Sum-rule bounds on the polarizability of PH₂Cl

PH₂Cl has the mirror plane yz, with z pointing from P to Cl and the PH₂ bisector tilted by ω from −z towards +y. It has P–H = 1.43 Å, P–Cl = 2.10 Å, ∠HPH = 92° and ω = 80°. Ĥ is the Coulomb Hamiltonian of 8 electrons (26 more are frozen) in 8 orbitals: 11a′² 12a′² 4a″² 13a′² of Hartree–Fock (RHF) in aug-cc-pVDZ, and the 4 virtual combinations spanning their coupled response to an electric field along x. Its rounded integrals define a finite-basis problem, not the continuum one. Energies are in Eh, with totals counted from E(RHF) = −801.419 Eh. The Fock levels are 11a′ −0.549 (57% on Cl), 12a′ −0.490 (78% on Cl), 4a″ −0.452 (83% on Cl), 13a′ −0.390 (59% on P), v₁ 0.138, v₂ 0.293, v₃ 0.293 and v₄ 0.460. Percentages are uncertified weights of orbitals on sets of like atoms and, below, of vectors in excitations i → a of the RHF determinant (only the largest are listed).

ψ is the lowest of 900 ¹A′ states (in Cs). An excited state n, at ω above it, has strength s = |⟨n|X|ψ⟩|², where X sums the electrons' coordinates. Bound α_xx = 2Σs/ω in atomic units, from the sums m_k = Σsωᵏ, which are expectation values in ψ, and a sharp floor under ω. Bounds are rounded outwards. Widths are taken from the printed bounds; other table entries, intermediate steps and diagnostics use unrounded values.

X takes ψ into 864 excited ¹A″ states, as 32% 4a″ → v₂, 17% 13a′ → v₁ and 9.9% 11a′ → v₁. The lowest (97% 13a′ → v₁) has ω ≥ Δ = 0.312. Both ψ and Δ come from an untimed diagonalization, and are then verified. The sums are m₀ = 6.91633, m₁ = 3.90904, m₂ = 2.32087 and m₃ = 1.42909. Putting every ω at Δ gives Unsöld's α_xx ≤ 2m₀/Δ = 13.833/0.312 ≈ 44.4. The mean is a₁ = m₁/m₀ = 0.56519, so by convexity α_xx ≥ 13.833/0.56519 ≈ 24.4. With the variance b₁² = m₂/m₀ − a₁² ≈ 0.01612, the worst case is a 2×2 matrix with elements a₁, b₁ and a* that has one level at Δ. That needs a* = 0.312 + 0.01612/(0.56519 − 0.312) ≈ 0.3757, so α_xx ≤ 13.833/(0.56519 − 0.01612/0.3757) ≈ 26.5. From m₃ the true element is a₂ ≈ 0.4872, and 13.833/(0.56519 − 0.01612/0.4872) ≈ 25.99 is a lower bound again. In general the sums through m_2k fix k Lanczos steps, and α_xx = 2m₀/(a₁ − b₁²/(a₂ − b₂²/…)). As the derivatives of 1/ω alternate in sign, this is too low when cut off after a_k (Gauss), and too high when closed by the a* that puts a pole at Δ (Radau):
k | a_k | b_k | a* | α_xx ≥ | ≤ | width/middle
1 | 0.5652 | 0.1270 | 0.3757 | 24.4 | 26.5 | 8.3%
2 | 0.4872 | 0.1979 | 0.6633 | 25.99 | 26.23 | 0.92%
3 | 1.221 | 0.7018 | 1.196 | 26.111 | 26.177 | 0.25%
4 | 1.367 | 0.3497 | 1.025 | 26.1644 | 26.1723 | 0.030%

The 4 steps take 5 ms. At k = 2, Gauss puts the rounded strengths 2.443 at 0.393 and 4.474 at 0.659, and Radau 1.109 at 0.312, 5.204 at 0.590 and 0.603 at 0.813. The uncertified spectrum's main lines are 0.942 at 0.312 (97% 13a′ → v₁), 1.20 at 0.513 (81% 4a″ → v₂) and 1.87 at 0.645 (58% 13a′ → v₄). Radau's pole at Δ gives 27% of its bound, and the real level 23% of α_xx. The upper side has 22% of the unrounded slack. The oscillator strengths sum to 2m₁ = 7.82, against 8 active electrons.

For comparison, coupled Hartree–Fock with all electrons and all of aug-cc-pVDZ gives α_xx = 35.7 (uncertified). At a frequency ν < 0.312, 2/ω becomes 1/(ω − ν) + 1/(ω + ν). At k = 4, the ν² coefficient of α_xx lies in [121.83, 122.81], and α_xx(ν) in:
ν | k = 1 | k = 2 | k = 4
0.094 | [25.1, 27.8] | [27.03, 27.41] | [27.308, 27.329]
0.19 | [27.5, 33.6] | [31.0, 32.6] | [32.07, 32.23]
0.28 | [32.4, 67.8] | [41.7, 61.0] | [52.1, 57.9]